The magnetization curve of the spin-(½, 5/2) Heisenberg comb

Each cell n ∈ ℤ has spins aₙ and bₙ of lengths ½ and 5/2 (ħ = 1), and

H = H₀ − h Sᶻ_total, with H₀ = Σₙ [aₙ·aₙ₊₁ + aₙ·bₙ].

Bound M, the ground state's Sᶻ per cell, for h ≥ 0.

Bounds on energies, M and h are rounded outwards (lower ones down, upper ones up). Widths come from the printed bounds.

Let e(h) be the ground-state energy per cell. At h = 1.6, the translates of

K = 0.7 a₁·a₂ + 0.3 a₂·a₃ + 0.3 a₁·b₁ + 0.7 a₂·b₂ − 0.6 aᶻ₁ − 1.1 aᶻ₂ + 0.1 aᶻ₃ − 0.6 bᶻ₁ − bᶻ₂

add up to H. The lowest sectors of K begin at −4.352 for total Sᶻ = 5/2 (28 states), −4.907 for 7/2 (20), −4.9423 for 9/2 (12) and −4.865 for 11/2 (5). So e(1.6) ≥ −4.943.

Below, L ≤ e comes in the same way from clusters of up to seven spins, with optimized weights. These are separate certificates, which are not printed, and L(1.6) = −4.9037 improves on the bound from K. A matrix-product state with ⟨H₀⟩ ≤ ε and magnetization m (both rounded safely) gives e ≤ U = ε − hm, rounded up. Reversing all spins shows that M ≥ 0 for h > 0. A ground state at h is a trial state at h′, so (h′ − h)M ≤ U(h) − L(h′), and the best h′ on each side gives the last column. A cluster certificate proves M = 3 for h > 4.792.

h | ε | m | U | L | proved M
0 | −1.9287 | 0 | −1.9287 | −1.943 | within ±1.44
0.4 | −1.695 | 2 | −2.495 | −2.5042 | 1.38 to 2.01
0.8 | −1.695 | 2 | −3.295 | −3.2988 | 1.977 to 2.009
1.2 | −1.695 | 2 | −4.095 | −4.0985 | 1.990 to 2.022
1.6 | −1.695 | 2 | −4.895 | −4.9037 | 1.99 to 2.20
2 | −1.254 | 2.2427 | −5.7394 | −5.774 | 2.08 to 2.41
2.4 | −0.9753 | 2.3705 | −6.6645 | −6.703 | 2.22 to 2.52
2.8 | −0.762 | 2.4528 | −7.6298 | −7.681 | 2.31 to 2.57
3.2 | −0.5706 | 2.5167 | −8.624 | −8.676 | 2.40 to 2.62
3.6 | −0.3559 | 2.5798 | −9.6431 | −9.68 | 2.45 to 2.69
4 | −0.0815 | 2.6519 | −10.6891 | −10.718 | 2.52 to 2.77
4.4 | 0.3171 | 2.7465 | −11.7675 | −11.8 | 2.62 to 2.84
4.8 | 1.5 | 3 | −12.9 | −12.9 | 3

The trial energy −1.695 − 2h exceeds L(0.4) by at most 0.0092 and L(1.6) by at most 0.0087, so 2 − 0.0092/(h − 0.4) ≤ M ≤ 2 + 0.0087/(1.6 − h) in between. For 0.7 ≤ h ≤ 1.3, this keeps M within 1.969 to 2.029, where 2 is 2/3 of saturation. The trial state at h = 0.4 has, averaged over n, ⟨aᶻₙ⟩ = −0.251, ⟨bᶻₙ⟩ = 2.251, ⟨aₙ·aₙ₊₁⟩ = −0.015 and ⟨aₙ·bₙ⟩ = −1.680.

At h = 1.2, the rows 0.8 and 1.6 give (−3.2988 + 4.095)/0.4 ≤ M ≤ (−4.095 + 4.9037)/0.4. That interval depends on the cluster (a run of sites in the order a₁, b₁, a₂, …) as follows. The row a₁…a₃ beats the −4.943 of K on the same cluster, because K has simple weights in place of the optimal ones.

best of up to three clusters of each length, by the sum of both L | L(0.8) | L(1.6) | M(1.2) | width, as a part of saturation | time
a₁b₁a₂ | −3.346 | −4.983 | 1.87 to 2.22 | 12% | 0.07 s
a₁…b₂ | −3.338 | −4.938 | 1.89 to 2.11 | 7.3% | 0.09 s
a₁…a₃ | −3.306 | −4.917 | 1.972 to 2.055 | 2.8% | 0.2 s
a₁…b₃ | −3.3036 | −4.907 | 1.978 to 2.030 | 1.7% | 0.7 s
first table (up to 7 spins) | −3.2988 | −4.9037 | 1.990 to 2.022 | 1.1% | 1 s

The rounded table can't prove an exactly flat plateau, but it limits how wide one can be. A state of magnetization M has ⟨H₀⟩ ≥ L + hM for every row of the first table. To be a ground state it must lie at or below every trial energy, which is possible only between the fields listed here for chosen values of M.

M | ⟨H₀⟩ ≥ | lowest h | highest h
0 | −1.943 | 0 | (−1.695 + 1.943)/2 ≤ 0.13
1 | −1.943 | 0 | (−1.695 + 1.943)/(2 − 1) ≤ 0.25
2 | −1.6985 | (−1.6985 + 1.9287)/2 ≥ 0.11 | (−1.254 + 1.6985)/(2.2427 − 2) ≤ 1.84